Bounds on the magnetization curve of the mixed-spin (1, 3/2) Heisenberg antiferromagnet on a modulated hyperkagome lattice, J = (2/3, 1)

Spins 1 (A sites) and 3/2 (B sites) sit on an infinite hyperkagome lattice with a periodic pattern of couplings. Its 3D cell has six sites (A1 to A4, B1, B2), and A2(0,0,−1) is A2 shifted by (0,0,−1) cells. Each cell's twelve bonds form two symmetry classes:
class 1, J₁ = 2/3: A1–A2(0,0,−1), A1–A3, A2–A4, A3–A4(0,1,0) (making chains)
class 2, J₂ = 1: A1–B1, A1–B2(0,0,−1), A2–B1, A2–B2, A3–B1, A3–B2(1,1,0), A4–B1, A4–B2(1,0,0) (making a connected net)
H = Σ J Sᵢ·Sⱼ − h Σ Sᶻᵢ counts each bond once, with ħ = 1. Bound the ground-state energy per site e at every h ≥ 0, and the field h* at which all spins become polarized.

Decimal bounds and ranges are rounded outwards (lower ends down, upper ends up). Gaps and the trial energy's size come from the rounded bounds.

Let c₁, c₂ be the mean of ⟨S·S⟩ over each class, and m that of ⟨Sᶻ⟩, which by site letter is m = (2/3)m(A) + (1/3)m(B). Then e = (4/9)c₁ + (4/3)c₂ − hm. A piece with total spin T has Tᶻ ≤ T, so any rising line under its levels, plotted against T, is an operator inequality in Tᶻ. Averaged over the piece's symmetry copies, it holds for these means in any state. S₁, S₂, … are a piece's spins as listed, and a sum of spins shares its letter with its quantum number.

The bond A1–A2(0,0,−1) has levels −2, −1, 1 at T = 0, 1, 2, so c₁ ≥ max[−2, 2m(A) − 2, 4m(A) − 3].
The bond A1–B1 has levels −5/2, −1, 3/2 at T = 1/2, 3/2, 5/2, so c₂ ≥ max[−5/2, (3/2)m(A) + (3/2)m(B) − 13/4, (5/2)m(A) + (5/2)m(B) − 19/4].
(a) On the triangle {A1, A3, B1}, T = S₁+S₂+S₃ gives S₁·S₂ + S₁·S₃ + S₂·S₃ = (1/2)T(T+1) − 31/8. Its lowest level for each T is −7/2, −2, 1/2, 4 at T = 1/2, 3/2, 5/2, 7/2, and Tᶻ averages to 2m(A) + m(B). So
  c₁ + 2c₂ ≥ max[−7/2, 3m(A) + (3/2)m(B) − 17/4, 5m(A) + (5/2)m(B) − 23/4, 7m(A) + (7/2)m(B) − 33/4].
(b) On the bow tie {B1, A1, A3, A2, A4}, K = S₂+S₃, L = S₄+S₅, M = K+L and T = S₁+M give 4S₁·M + 3S₄·S₅ + 3S₂·S₃ = 2T(T+1) − 2M(M+1) + (3/2)L(L+1) + (3/2)K(K+1) − 39/2. Its lowest level for each T is −24, −24, −24, −10, 8, 30 at T = 1/2, 3/2, 5/2, 7/2, 9/2, 11/2, and Tᶻ averages to 4m(A) + m(B). So
  6c₁ + 16c₂ ≥ max[−24, 56m(A) + 14m(B) − 59, 72m(A) + 18m(B) − 73, 88m(A) + 22m(B) − 91].

Minimizing e under these, with c₁ ≤ 1, c₂ ≤ 3/2, |m(A)| ≤ 1 and |m(B)| ≤ 3/2, gives a broken line:
h | optimal c₁, c₂ | optimal m(A), m(B) | e ≥
0 to 3 | 1, −15/8 | 1/12, 5/6 | −37/18 − (1/3)h
3 to 5 | 1, −3/2 | 1/3, 5/6 | −14/9 − (1/2)h
5 to 7 | 1, −1/4 | 7/10, 11/10 | 1/9 − (5/6)h
above 7 | 1, 3/2 | 1, 3/2 | 22/9 − (7/6)h
As e is concave in h, and its slope is at least −7/6, only the corners need proof, each by a positive combination of the inequalities:
  h = 0: e = (1/18)(−c₁) + (1/6)(3c₁ + 8c₂) ≥ −1/18 − 2 = −37/18
  h = 3: e = (2/9)(−c₁) + (1/3)(2c₁ + 4c₂ − 6m(A) − 3m(B)) ≥ −2/9 − 17/6 = −55/18
  h = 5: e = (2/9)(−c₁) + (1/3)(2c₁ + 4c₂ − 10m(A) − 5m(B)) ≥ −2/9 − 23/6 = −73/18
  h = 7: e = (2/9)(−c₁) + (1/3)(2c₁ + 4c₂ − 14m(A) − 7m(B)) ≥ −2/9 − 11/2 = −103/18

Trial states give upper bounds. In the cone state the spins have azimuth 0° at A1, 0° at A2, 0° at A3, 0° at A4, 180° at B1, 180° at B2 in every cell, and one polar angle θ. So e ≤ −(14/9) sin²θ + (22/9) cos²θ − (7/6)h cos θ, which is least at cos θ = (7/48)h, up to 1.
State 1 has B1 and B2 down and the rest up: c₁ = 1, c₂ = −3/2 and m = 1/6, so e ≤ −14/9 − (1/6)h.
State 2 has all spins up: c₁ = 1, c₂ = 3/2 and m = 7/6, so e ≤ 22/9 − (7/6)h.

The pieces are added one at a time below. Gaps are relative to 1.555, the size of the trial energy at h = 0. The last column is what the inequalities allow once e is at most the trial energy, before that is rounded.
h | e ≥ from bonds | with (a) | with (b) | e ≤ | gap | m over its saturated value
0 | −4.223 | −2.556 | −2.056 | −1.555 (state 1) | 32% | ≤ 0.43
1 | −4.389 | −2.723 | −2.389 | −1.722 (state 1) | 43% | ≤ 0.50
2 | −4.556 | −2.889 | −2.723 | −1.895 (cone) | 53% | ≤ 0.62
3 | −4.778 | −3.056 | −3.056 | −2.321 (cone) | 47% | 0.07 to 0.73
4 | −5.112 | −3.556 | −3.556 | −2.916 (cone) | 41% | 0.18 to 0.81
5 | −5.445 | −4.056 | −4.056 | −3.682 (cone) | 24% | 0.27 to 0.88
6 | −5.889 | −4.889 | −4.889 | −4.618 (cone) | 17% | 0.48 to 0.95

Above h = 7 the lower bound equals the polarized state's energy, so h* ≤ 7. The cone is lower than that state up to h = 48/7. Small tilts εu, with u = −3, −3, −3, −3, 4, 4 on A1, A2, A3, A4, B1, B2, do better. As Σ(uᵢ − uⱼ)² is 0 and 392 by class, they change a cell's energy by ε²/2 times hΣSᵢuᵢ² − ΣJSᵢSⱼ(uᵢ − uⱼ)² = 84h − 588, which is negative for h < 7. So h* = 7 exactly.